Bazley's bounds for two particles on a 3-sphere, with softened dipolar repulsion

Two spin-½ fermions on the surface of a 3-sphere in ℝ⁴ have H = −½(∇₁² + ∇₂²) + V, with V = 3/(1 + r³) along the chord r, for unit radius. E is the lowest level of symmetry ¹P°, whose states are functions of r times z₁ + z₂.

Bounds are rounded outwards (lower ones down, upper ones up). Gaps come from the printed numbers.

Write the state as f(r) times the free state with orbital momenta 0 and 1. On f, H = 3/2 + K + V, and means ⟨…⟩ have the weight r²(4 − r²)^(3/2) on [0, 2]. Here Krᵏ = ¼k(k + 6) rᵏ − k(k + 1) rᵏ⁻², so Kr² = −6 + 4r² and Kr⁴ = −20r² + 10r⁴. ⟨Krᵏ⟩ = 0 and ⟨r⟩ = μ = (128/35)/π ≈ 1.164105 give ⟨r²⟩ = 3/2, ⟨r³⟩ = (16/9)μ, ⟨r⁴⟩ = 3, ⟨r⁵⟩ = (128/33)μ, ⟨r⁶⟩ = 7, ⟨r⁷⟩ = (4096/429)μ, ⟨r⁸⟩ = 18, ⟨r⁹⟩ = (32768/1287)μ and ⟨r¹¹⟩ = (524288/7293)μ.

K has eigenfunctions f₀ = 1, f₁ = 1 − (2/3)r² and f₂ = 1 − (5/3)r² + (1/2)r⁴, at 0, 4 and 10, and ⟨f₁²⟩ = ⟨1 − (4/3)r² + (4/9)r⁴⟩ = 1 − 2 + 4/3 = 1/3 and ⟨f₂²⟩ = ⟨1 − (10/3)r² + (34/9)r⁴ − (5/3)r⁶ + (1/4)r⁸⟩ = 1 − 5 + 34/3 − 35/3 + 9/2 = 1/6. If P projects on the first n, Schwarz's inequality gives Bazley's V ≥ P(PV⁻¹P)⁻¹P. K plus this smaller operator is an n × n matrix with all other levels untouched, so its levels are lower bounds. V⁻¹ = (1 + r³)/3 needs
⟨f₀|1 + r³|f₀⟩ = ⟨1 + r³⟩ = 1 + (16/9)μ
⟨f₀|1 + r³|f₁⟩ = ⟨1 − (2/3)r² + r³ − (2/3)r⁵⟩ = 1 − 1 + (16/9)μ − (256/99)μ = −(80/99)μ
⟨f₁|1 + r³|f₁⟩ = ⟨1 − (4/3)r² + r³ + (4/9)r⁴ − (4/3)r⁵ + (4/9)r⁷⟩ = 1/3 + (3280/3861)μ
⟨f₀|1 + r³|f₂⟩ = ⟨1 − (5/3)r² + r³ + (1/2)r⁴ − (5/3)r⁵ + (1/2)r⁷⟩ = (112/1287)μ
⟨f₁|1 + r³|f₂⟩ = ⟨1 − (7/3)r² + r³ + (29/18)r⁴ − (7/3)r⁵ − (1/3)r⁶ + (29/18)r⁷ − (1/3)r⁹⟩ = −(112/297)μ
⟨f₂|1 + r³|f₂⟩ = ⟨1 − (10/3)r² + r³ + (34/9)r⁴ − (10/3)r⁵ − (5/3)r⁶ + (34/9)r⁷ + (1/4)r⁸ − (5/3)r⁹ + (1/4)r¹¹⟩ = 1/6 + (9968/21879)μ.
Normalized, V⁻¹ ≈ [[1.023, −0.5431, 0.08272], [−0.5431, 1.322, −0.6208], [0.08272, −0.6208, 1.394]], which is inverted before rounding.
n = 1 gives the level 3/(1 + (16/9)μ) ≈ 0.977 < 4, so E − 3/2 ≥ 0.977.
For n = 2, inverting and adding K gives [[1.250, 0.513], [0.513, 4.967]], with lowest eigenvalue 3.1085 − √(1.8585² + 0.513²) ≈ 1.180 < 10, so E − 3/2 ≥ 1.180.
For n = 3, inverting and adding K gives [[1.293, 0.626, 0.202], [0.626, 5.259, 0.524], [0.202, 0.524, 10.939]], with lowest eigenvalue 1.195 < 18, so E − 3/2 ≥ 1.195.

Rayleigh–Ritz in the same functions gives upper bounds. Here are the bounds on E − 3/2, with gaps relative to V's shift of this level, about 1.20.
n | lower | upper | gap
1 | 0.977 | 1.298 | 27%
2 | 1.180 | 1.198 | 1.5%
4 | 1.19577 | 1.19591 | 0.012%
8 | 1.1958985 | 1.1959003 | 0.00015%
16 | 1.19590021778 | 1.19590021860 | 6.8×10⁻⁸%
Altogether 2.69590021778 ≤ E ≤ 2.69590021860.